Order of two Bloch levels at k = (0, 0, 1) in a body-centred tetragonal lattice with space group I4₁

A particle in the infinite continuum has H = −∇² + V, with

V = C₁ − 0.5 C₂
C₁ = cos x cos z − cos y sin z
C₂ = cos(2x + y) cos z + cos(x − 2y) sin z

The coordinates are the phases bᵢ·r of the conventional cell's reciprocal basis, so ∇² = ∂x² + ∂y² + 0.25∂z², with energies in units of ħ²b₁²/2m. Reciprocal vectors G = (h, j, l) have integer entries with h + j + l even, and |G|² = h² + j² + 0.25l².

At Bloch vector k = (0, 0, 1), sector A is even under (x, y, z) → (−y, x + π, z + π/2). Sector B is odd under (−y, x + π, z + π/2). Bound their lowest levels, E_A and E_B, and Δ = E_B − E_A.

Bounds are rounded outwards (lower ones down, upper ones up), and each term in a sum's upper bound is rounded up. Percentages and bounds on Δ come from the printed numbers.

Term by term V ≥ −(1×2 + 0.5×2) = −3, and subdividing the cell proves V ≥ v = −1.69.

Sector A has symmetrized waves of kinetic energy 1, 2, 2, …, of which six are needed.

function | kinetic energy t | mean square
f₁ = sin x − sin y | 1 | 1
f₂ = sin(x + y) sin z − sin(x − y) cos z | 2.25 | 1/2
f₃ = sin(x + y) cos z + sin(x − y) sin z | 2.25 | 1/2
f₄ = sin 2x cos z + sin 2y sin z | 4.25 | 1/2
f₅ = sin(2x + 2y) cos z − sin(2x − 2y) sin z | 8.25 | 1/2
f₆ = sin(3x + y) cos z + sin(x − 3y) sin z | 10.25 | 1/2

C₁f₁ = −(1/2) f₂ − (1/2) f₃ + (1/2) f₄
C₂f₁ = −(1/2) f₃ + (1/2) f₄ − (1/2) f₅ + (1/2) f₆
Vf₁ = −0.5 f₂ − 0.25 f₃ + 0.25 f₄ + 0.25 f₅ − 0.25 f₆

So f₁ has energy θ = 1, and squared couplings (after normalization) w₂ = 0.5²/2 = 0.125, w₃ = 0.25²/2 = 0.03125, w₄ = 0.25²/2 = 0.03125, w₅ = 0.25²/2 = 0.03125 and w₆ = 0.25²/2 = 0.03125. Orthogonal to f₁, H ≥ t + v ≥ 2 − 1.69 = 0.31. By the Schur complement, any E below 0.31 with Σ w/(t + v − E) ≤ θ − E is a lower bound. At E = 0.3 the sum is 0.15625/0.26 + 0.03125/2.26 + 0.03125/6.26 + 0.03125/8.26 ≤ 0.601 + 0.014 + 0.005 + 0.004 = 0.624, and θ − E = 0.7, so E_A ≥ 0.3. Temple's inequality gives nothing from f₁, since 0.31, the bound on the sector's second level, doesn't exceed θ. V averages 0 in f₂, so f₁ + u f₂ has energy (1 − 0.5 u + 1.125 u²)/(1 + 0.5 u²), and u = 0.37 gives E_A ≤ 0.91.

Sector B starts at t = 1, 2, 2, …, of which six are needed.

function | t | mean square
g₁ = sin x + sin y | 1 | 1
g₂ = sin(x + y) sin z + sin(x − y) cos z | 2.25 | 1/2
g₃ = sin(x + y) cos z − sin(x − y) sin z | 2.25 | 1/2
g₄ = sin 2x cos z − sin 2y sin z | 4.25 | 1/2
g₅ = sin(2x + 2y) cos z + sin(2x − 2y) sin z | 8.25 | 1/2
g₆ = sin(3x + y) cos z − sin(x − 3y) sin z | 10.25 | 1/2

C₁g₁ = −(1/2) g₂ + (1/2) g₃ + (1/2) g₄
C₂g₁ = −(1/2) g₃ − (1/2) g₄ + (1/2) g₅ + (1/2) g₆
Vg₁ = −0.5 g₂ + 0.75 g₃ + 0.75 g₄ − 0.25 g₅ − 0.25 g₆

Here θ = 1, and w₂ = 0.5²/2 = 0.125, w₃ = 0.75²/2 = 0.28125, w₄ = 0.75²/2 = 0.28125, w₅ = 0.25²/2 = 0.03125 and w₆ = 0.25²/2 = 0.03125. E must stay below 2 − 1.69 = 0.31. At E = 0.06 the sum is 0.40625/0.5 + 0.28125/2.5 + 0.03125/6.5 + 0.03125/8.5 ≤ 0.813 + 0.113 + 0.005 + 0.004 = 0.935, and θ − E = 0.94, so E_B ≥ 0.06. Temple fails, as 0.31 ≤ θ. V averages 0 in g₃, so g₁ + u g₃ has energy (1 + 0.75 u + 1.125 u²)/(1 + 0.5 u²), and u = −0.52 gives E_B ≤ 0.81.

So far −0.85 ≤ Δ ≤ 0.51, which leaves the order open. Now let P project on a sector's n functions of least kinetic energy, listed above or not. Ritz's upper bound ignores the rest. Schur's lower bound keeps the couplings to them, but lowers V to −1.69 among them. Aronszajn's lowers W = V + 1.69 ≥ 0 to WP(PWP)⁻¹PW, and also bounds the second level, which Temple's inequality needs.

sector | n | Ritz (upper) | Schur | Aronszajn | Temple | (upper − best lower)/splitting | time
A | 1 | 1.00 | 0.30 | 0.30 | no bound | 336% | 4 ms
A | 3 | 1.00 | 0.22 | 0.38 | no bound | 298% | 4 ms
A | 9 | 0.864 | 0.839 | 0.842 | 0.709 | 11% | 5 ms
A | 23 | 0.8500 | 0.8459 | 0.8459 | 0.8022 | 2.0% | 7 ms
A | 56 | 0.846597 | 0.846560 | 0.846561 | 0.845770 | 0.017% | 14 ms
A | 127 | 0.8465652 | 0.8465640 | 0.8465640 | 0.8465214 | 0.00058% | 45 ms
B | 1 | 1.00 | 0.06 | 0.23 | no bound | 370% | 4 ms
B | 3 | 1.00 | 0.04 | 0.23 | no bound | 370% | 4 ms
B | 9 | 0.659 | 0.629 | 0.632 | 0.536 | 13% | 5 ms
B | 23 | 0.6427 | 0.6374 | 0.6376 | 0.6051 | 2.4% | 7 ms
B | 56 | 0.63839 | 0.63827 | 0.63827 | 0.63689 | 0.058% | 14 ms
B | 127 | 0.6382848 | 0.6382832 | 0.6382833 | 0.6382514 | 0.00072% | 45 ms

Hence −0.2082819 ≤ Δ ≤ −0.2082792, and B is lower. Among all the levels at this k (uncertified), E_A is band 4 and E_B is band 3.

First-order perturbation theory gives Δ = 0, missing the splitting. Second order gives 1 − 0.15625/1.25 − 0.03125/3.25 − 0.03125/7.25 − 0.03125/9.25 ≈ 0.8577 for A, which is provably too high, by about 5.3% of |Δ|. For B it gives 1 − 0.40625/1.25 − 0.28125/3.25 − 0.03125/7.25 − 0.03125/9.25 ≈ 0.5808, which is provably too low, by about 28% of |Δ|.

Against E_B ≈ 0.63828, at n = 9 the Ritz value, 0.65900, is 0.02072 too high and the Schur bound, 0.62957, is 0.00871 too low. The omitted part of the state has mean kinetic energy 6.7 and mean potential −0.1 (uncertified), where the bound assumes −1.69. Giving every omitted function the least of their kinetic energies, 5, makes the Schur bound 0.60780, which multiplies its error by 3.5. Using the floor −3 instead makes the Schur bound 0.61329, which multiplies its error by 2.9.